Testing a trial state with one node for a sextic potential on the line

(a) A particle on the line has H = −d²/dx² + V with V = x⁶ − 2x⁴ − x²/4 (ħ²/2m = 1). E₀ < E₁ < … are its levels among odd states. Writing ψ = xf(|x|) makes f a radial function in 3 dimensions, with ∇²f = f″ + 2f′/x and weight x². Below, x stands for |x|. The state f = (x − 7/8)φ with φ = e^(−2x) has as many nodes as the eigenfunction of E₁, and mean energy C. Prove or refute the claim E₁ ≤ C.
(b) As in (a), with V = 4x⁶ − 2x⁴ − x²/4, f = (x − 2/3)φ and φ = e^(−3x).

Bounds are rounded outwards (lower ones down, upper ones up), and C is rounded towards E₁. Gaps and percentages come from the rounded numbers as printed.

(a) The variational principle covers the trial state only if it is orthogonal to the exact lowest state. Here f′/φ = 11/4 − 2x. Averaging over the normalized φ², ⟨xⁿ⁺¹⟩/⟨xⁿ⟩ = (n + 3)/4, so ⟨x⟩ = 3/4, ⟨x²⟩ = 3/4, ⟨x³⟩ = 15/16, ⟨x⁴⟩ = 45/32, ⟨x⁵⟩ = 315/128, ⟨x⁶⟩ = 315/64, ⟨x⁷⟩ = 2835/256 and ⟨x⁸⟩ = 14175/512. Then
  norm = ⟨x² − 7x/4 + 49/64⟩ = 3/4 − 21/16 + 49/64 = 13/64
  kinetic = ⟨4x² − 11x + 121/16⟩ = 3 − 33/4 + 121/16 = 37/16
  potential = ⟨x⁸ − 7x⁷/4 − 79x⁶/64 + 7x⁵/2 − 57x⁴/32 + 7x³/16 − 49x²/256⟩ = 14175/512 − 19845/1024 − 24885/4096 + 2205/256 − 2565/1024 + 105/256 − 147/1024 = 35247/4096
so C = (37/16 + 35247/4096)/(13/64) = 44719/832 > 53.74.

Let ξ = P exp(−∫W dx) have one node in x > 0. States that vanish at ξ's node form a subspace of codimension one, on which Barta's argument works on each side, so E₁ ≥ inf U with U = Hξ/ξ = V + div W − W² + (2WP′ − ∇²P)/P and div W = W′ + 2W/x. W is chosen to cancel the pole, and primes mean d/dx. Take P = x² − 19/20 and W = 3x³/5 + 19x/20 + 7/(125x). Then
  2WP′ − ∇²P = 12x⁴/5 + 19x²/5 − 722/125 = (12x²/5 + 152/25)(x² − 19/20)
  V + div W − W² = 16x⁶/25 − 157x⁴/50 + 17803x²/10000 + 6859/2500 + 826/(15625x²)
  U = 16x⁶/25 − 157x⁴/50 + 41803x²/10000 + 22059/2500 + 826/(15625x²)
  x²(U − 48/5) = 16x⁸/25 − 157x⁶/50 + 41803x⁴/10000 − 1941x²/2500 + 826/15625 = (16/25)(x⁴ − 157x²/64 + 1/4)² + 1423x⁴/160000 + 43x²/5000 + 201/15625 ≥ 0
so E₁ ≥ 48/5 = 9.6.

A second Ritz value is always an upper bound. Take φ = e^(−5x²/4) and the orthogonal χ = (x² − 3/5)φ. Matrix elements are taken as (g, Hh) = ∫(g′h′ + Vgh). Averaging over the normalized φ², ⟨xⁿ⁺²⟩/⟨xⁿ⟩ = (n + 3)/5, so ⟨x²⟩ = 3/5, ⟨x⁴⟩ = 3/5, ⟨x⁶⟩ = 21/25, ⟨x⁸⟩ = 189/125 and ⟨x¹⁰⟩ = 2079/625. Then
  (φ, Hφ) = ⟨x⁶ − 2x⁴ + 6x²⟩ = 21/25 − 6/5 + 18/5 = 81/25
  (φ, Hχ) = ⟨x⁸ − 13x⁶/5 + 36x⁴/5 − 43x²/5⟩ = 189/125 − 273/125 + 108/25 − 129/25 = −189/125
  (χ, Hχ) = ⟨x¹⁰ − 16x⁸/5 + 219x⁶/25 − 448x⁴/25 + 304x²/25⟩ = 2079/625 − 3024/625 + 4599/625 − 1344/125 + 912/125 = 1494/625
  ‖χ‖² = ⟨x⁴ − 6x²/5 + 9/25⟩ = 3/5 − 18/25 + 9/25 = 6/25
The Ritz values solve (E − 81/25)(E − 249/25) = 11907/1250, so E₀ ≤ 33/5 − √((84/25)² + 11907/1250) = 33/5 − 21√118/50 < 2.04 and E₁ ≤ 33/5 + √((84/25)² + 11907/1250) = 33/5 + 21√118/50 < 11.17. That is less than C, so the claim is true here.

So 9.60 ≤ E₁ ≤ 11.17, a gap of 19% of the spacing E₁ − E₀ (8.27). Numerically (uncertified) E₁ ≈ 10.176. On the same scale the lower bound misses it by 7.0%, and the upper by 12%.

(b) Here f′/φ = 3 − 3x. Averaging over the normalized φ², ⟨xⁿ⁺¹⟩/⟨xⁿ⟩ = (n + 3)/6, so ⟨x⟩ = 1/2, ⟨x²⟩ = 1/3, ⟨x³⟩ = 5/18, ⟨x⁴⟩ = 5/18, ⟨x⁵⟩ = 35/108, ⟨x⁶⟩ = 35/81, ⟨x⁷⟩ = 35/54 and ⟨x⁸⟩ = 175/162. Then
  norm = ⟨x² − 4x/3 + 4/9⟩ = 1/3 − 2/3 + 4/9 = 1/9
  kinetic = ⟨9x² − 18x + 9⟩ = 3 − 9 + 9 = 3
  potential = ⟨4x⁸ − 16x⁷/3 − 2x⁶/9 + 8x⁵/3 − 41x⁴/36 + x³/3 − x²/9⟩ = 350/81 − 280/81 − 70/729 + 70/81 − 205/648 + 5/54 − 1/27 = 7999/5832
so C = (3 + 7999/5832)/(1/9) = 25495/648 > 39.3.

The harmonic potential V₀ = 9x² has levels eₙ = 3(4n + 3). Since
  V − V₀ + 22/3 = 4x⁶ − 2x⁴ − 37x²/4 + 22/3 = 4x²(x² − 1)² + 6(x² − 53/48)² + 7/384 ≥ 0
min–max gives E₁ ≥ 21 − 22/3 = 41/3.

Take φ = e^(−2x²) and the orthogonal χ = (x² − 3/8)φ. Averaging over the normalized φ², ⟨xⁿ⁺²⟩/⟨xⁿ⟩ = (n + 3)/8, so ⟨x²⟩ = 3/8, ⟨x⁴⟩ = 15/64, ⟨x⁶⟩ = 105/512, ⟨x⁸⟩ = 945/4096 and ⟨x¹⁰⟩ = 10395/32768. Then
  (φ, Hφ) = ⟨4x⁶ − 2x⁴ + 63x²/4⟩ = 105/128 − 15/32 + 189/32 = 801/128
  (φ, Hχ) = ⟨4x⁸ − 7x⁶/2 + 33x⁴/2 − 445x²/32⟩ = 945/1024 − 735/1024 + 495/128 − 1335/256 = −585/512
  (χ, Hχ) = ⟨4x¹⁰ − 5x⁸ + 285x⁶/16 − 899x⁴/32 + 3127x²/256⟩ = 10395/8192 − 4725/4096 + 29925/8192 − 13485/2048 + 9381/2048 = 7227/4096
  ‖χ‖² = ⟨x⁴ − 3x²/4 + 9/64⟩ = 15/64 − 9/32 + 9/64 = 3/32
The Ritz values solve (E − 801/128)(E − 2409/128) = 114075/8192, so E₀ ≤ 1605/128 − √((201/32)² + 114075/8192) < 5.3 and E₁ ≤ 1605/128 + √((201/32)² + 114075/8192) < 19.9. That is less than C, so the claim is true here.

So 13.6 ≤ E₁ ≤ 19.9, a gap of 46% of the spacing E₁ − E₀ (13.8). Numerically (uncertified) E₁ ≈ 18.95. On the same scale the lower bound misses it by 39%, and the upper by 6.9%.